Stark shift of 3-fluoropropene at 150 kV/cm

Treat 3-fluoropropene (SMILES C=CCF), with the dihedral F–C–C–C near 0°, as a rigid rotor with principal axes a, b and c, ignoring nuclear spin and any torsion or inversion (whose tunnelling can average away a component of a real dipole). Its calculated dipole (B3LYP/def2-SVPD) is 0.74 D along the a axis and 1.62 D along the b axis. With no angular momentum about the field, a state is a function of the field's direction n = (x, y, z) in the frame (a, b, c). In GHz, with its rounded rotational constants, a coupling of 0.5034 per D·kV/cm and L = −i n×∇ on the unit sphere,

H = 17.3 L_x² + 5.97 L_y² + 4.57 L_z² − 56x − 122y.

Bound its lowest eigenvalue E, and how well 150 kV/cm orients the dipole. All claims are about this model, not about experiment.

Bounds, including derived ones and any figure marked "at least", are rounded outwards (lower ones down, upper ones up), and the field term's minimum is rounded down. Gaps and percentages come from the printed bounds.

The field term alone gives E ≥ −134.239. To use the kinetic energy, take Barta's bound E ≥ min Hψ/ψ with ψ = exp(k·n). The linear part of this local energy is (10.54k_x − 56)x + (21.87k_y − 122)y, when k_z = 0, and the rest is −17.3(n×k)_x² − 5.97(n×k)_y² − 4.57(n×k)_z². Cancelling the linear part, with k ≈ (5.31, 5.58, 0), proves E ≥ −707, worse than before. The better choice k = (1, 1.7, 0) has

Hψ/ψ ≈ −45.46x − 84.821y − 13.207x² + 15.538xy − 4.57y² − 55.967z².

Add 55.97(x² + y² + z² − 1), which is zero, and complete the squares:

42.76(x + 0.1817y − 0.5315)² + 49.99(y − 0.7658)² + 0.003z² − 97.367.

Done in exact fractions, this gives E ≥ −97.37.

From above, k = (1.3, 2.3, 0) has |⟨n⟩| = coth 2|k| − 1/(2|k|) = 0.81080, with |k| = 2.6420, and energy (0.81080/2.6420)(5.27·1.3² + 10.935·2.3² − 56·1.3 − 122·2.3). Hence E ≤ −87.9.

For a convergent ladder, keep the spherical harmonics up to J, and within the rest replace the field term by its minimum, about −134.239. That lowers H and leaves only shell J + 1 coupled; higher shells lie above 4.57(J + 2)(J + 3) − 134.239. At J = 0 the coupled levels solve E = −56²/[3(−123.7 − E)] − 122²/[3(−112.4 − E)], the rest of shell 1 lies at −111.0, and the bound is the least of all these.

J | lower | Ritz (upper) | gap/|E| | time
0 | −154 | 0 | 173% | 5 ms
1 | −130 | −68 | 70% | 5 ms
2 | −105 | −85 | 22% | 5 ms
3 | −90.3 | −88.4 | 2.1% | 7 ms
4 | −89.025 | −88.925 | 0.11% | 7 ms
5 | −88.9730 | −88.9686 | 0.0049% | 8 ms
6 | −88.97118 | −88.97103 | 0.00017% | 10 ms
7 | −88.971127 | −88.971123 | 4.5×10⁻⁶% | 10 ms

So the exponentials miss E by 9.4% from below and 1.2% from above, and the ladder passes them at J = 3 and J = 3. Second-order perturbation theory, −(56²/10.54 + 122²/21.87)/3 = −326, is too low by at least 230. Harmonic libration about the field, with quanta 35.03 and 64.15, gives half their sum less 134.239, or −84.65, too high by at least 4.3. Taken alone, the dipole along a gives [−34.438, −34.437] and the dipole along b gives [−77.124, −77.123]; their sum is too low by at least 22.

E is concave in the field, and its slope against the relative field is −√(56² + 122²)⟨cos⟩, for the angle between dipole and field. At 148.5 and 151.5 kV/cm it is at least −87.8792 and −90.0645, against at most −88.9711 midway. So (−87.8792 + 88.9711)/0.01 ≤ √(56² + 122²)⟨cos⟩ ≤ (−88.9711 + 90.0645)/0.01, and for 3-fluoropropene ⟨cos⟩ lies in [0.8134, 0.8146]. The last Ritz state has ⟨n⟩ = (0.401, 0.712, 0), uncertified, for a dipole along (0.417, 0.909, 0). The next eigenvalue of this H, 10.54 above E without a field, lies in [−53.96687, −53.96678] by the last row's matrices, which is 35.0042 to 35.0044 above it.

Gaps and ratios use the printed bounds unless stated. Intermediate decimals and uncertified values are each rounded from full precision. The comparisons with E use the table's best bounds, which are tighter than the worked exponentials'.